Is there a bond in the 4fδ state of FH⁹⁺?

An electron in ℝ³ has H = −½Δ − 9/r_A − 1/r_B in atomic units, with A and B fixed R apart. In ξ = (r_A+r_B)/R and η = (r_B−r_A)/R, the level that becomes 4f in the united atom, 4fδ, has axial angular momentum m = 2, no node in ξ and one node in η. With its energy E(R), does W = E + 9/R have a well, or dip under its limit at infinite R?

Bounds are rounded outwards (lower ones down, upper ones up), with distances after "good to" rounded up. The percentage and the limit on t come from the printed numbers, and are rounded down.

3dδ and 4fδ never cross, so at large R they end at −9/2 (n = 3 on A) and −81/32 (n = 4 on A), 4fδ with parabolic numbers n₁ = 0, n₂ = 1. There W ≈ −81/32 + 8/R − 2/(3R²) + 8/(9R³) (uncertified), which repels at long range through the charges 1 and 8 of the fragments.

With E = −2p²/R², 2r_Ar_B(H−E) is the sum of X = −∂(ξ²−1)∂ + 4/(ξ²−1) + p²(ξ²−1) − 10Rξ on ξ > 1 and Y = −∂(1−η²)∂ + 4/(1−η²) + p²(1−η²) − 8Rη on |η| < 1. X's lowest eigenvalue α and Y's second β grow with p and cancel at the level, so 4fδ lies above a trial energy exactly when α + β > 0 there. On Laguerre and Legendre series, X and Y are diagonal plus a sum of squares. Dropping the squares beyond a cut gives exact floors under α and β, and zeroing the coefficients beyond it gives ceilings. At R = 33.8, cuts at N Laguerre and L Legendre terms give:
N | L | W ≥ | W ≤ | above −81/32?
2 | 15 | −4.385 | −1.941 | undecided
2 | 17 | −2.938 | −2.113 | undecided
2 | 19 | −2.769 | −2.219 | undecided
2 | 21 | −2.444 | −2.271 | yes
2 | 24 | −2.306 | −2.292 | yes
2 | 27 | −2.296 | −2.294 | yes

By the virial theorem the product RE falls as R grows, with slope −⟨−½Δ⟩. So a floor under E at R keeps W ≥ −81/32 inwards as far as (RE + 9)/(−81/32). From R = 40:
E(40) ≥ −2.56, so RW ≥ 40×(−2.56) + 9 = −93.4, good to 36.9.
E(36.9) ≥ −2.56, so RW ≥ 36.9×(−2.56) + 9 = −85.464, good to 33.8.
E(33.8) ≥ −2.57, so RW ≥ 33.8×(−2.57) + 9 = −77.866, good to 30.8.
E(30.8) ≥ −2.57, so RW ≥ 30.8×(−2.57) + 9 = −70.156, good to 27.8.
E(27.8) ≥ −2.57, so RW ≥ 27.8×(−2.57) + 9 = −62.446, good to 24.7.
E(24.7) ≥ −2.58, so RW ≥ 24.7×(−2.58) + 9 = −54.726, good to 21.7.
E(21.7) ≥ −2.58, so RW ≥ 21.7×(−2.58) + 9 = −46.986, good to 18.6.
E(18.6) ≥ −2.59, so RW ≥ 18.6×(−2.59) + 9 = −39.174, good to 15.5.
E(15.5) ≥ −2.6, so RW ≥ 15.5×(−2.6) + 9 = −31.3, good to 12.4.
E(12.4) ≥ −2.62, so RW ≥ 12.4×(−2.62) + 9 = −23.488, good to 9.3.
E(9.3) ≥ −2.65, so RW ≥ 9.3×(−2.65) + 9 = −15.645, good to 6.2.
E(6.2) ≥ −2.71, so RW ≥ 6.2×(−2.71) + 9 = −7.802, good to 3.1.
E(3.1) ≥ −2.88, so RW ≥ 3.1×(−2.88) + 9 = 0.072, which isn't negative.
These 13 steps (0.2 s) prove W ≥ −81/32 for all R ≤ 40. They exclude neither a well above −81/32 nor one beyond 40. The 8/R alone would allow steps of 8/(81/32) ≈ 3.16; the first is 3.1, and the shortest but the last 3.

At R = 33.8, E ≤ −2.5613 lies at least 0.03 under −81/32, which is at least 11.2% of the repulsion 9/33.8. Multiplying both charges by t and dividing R by t multiplies E by t² and the repulsion by t³, so 4fδ would dip under its limit for t < 0.112.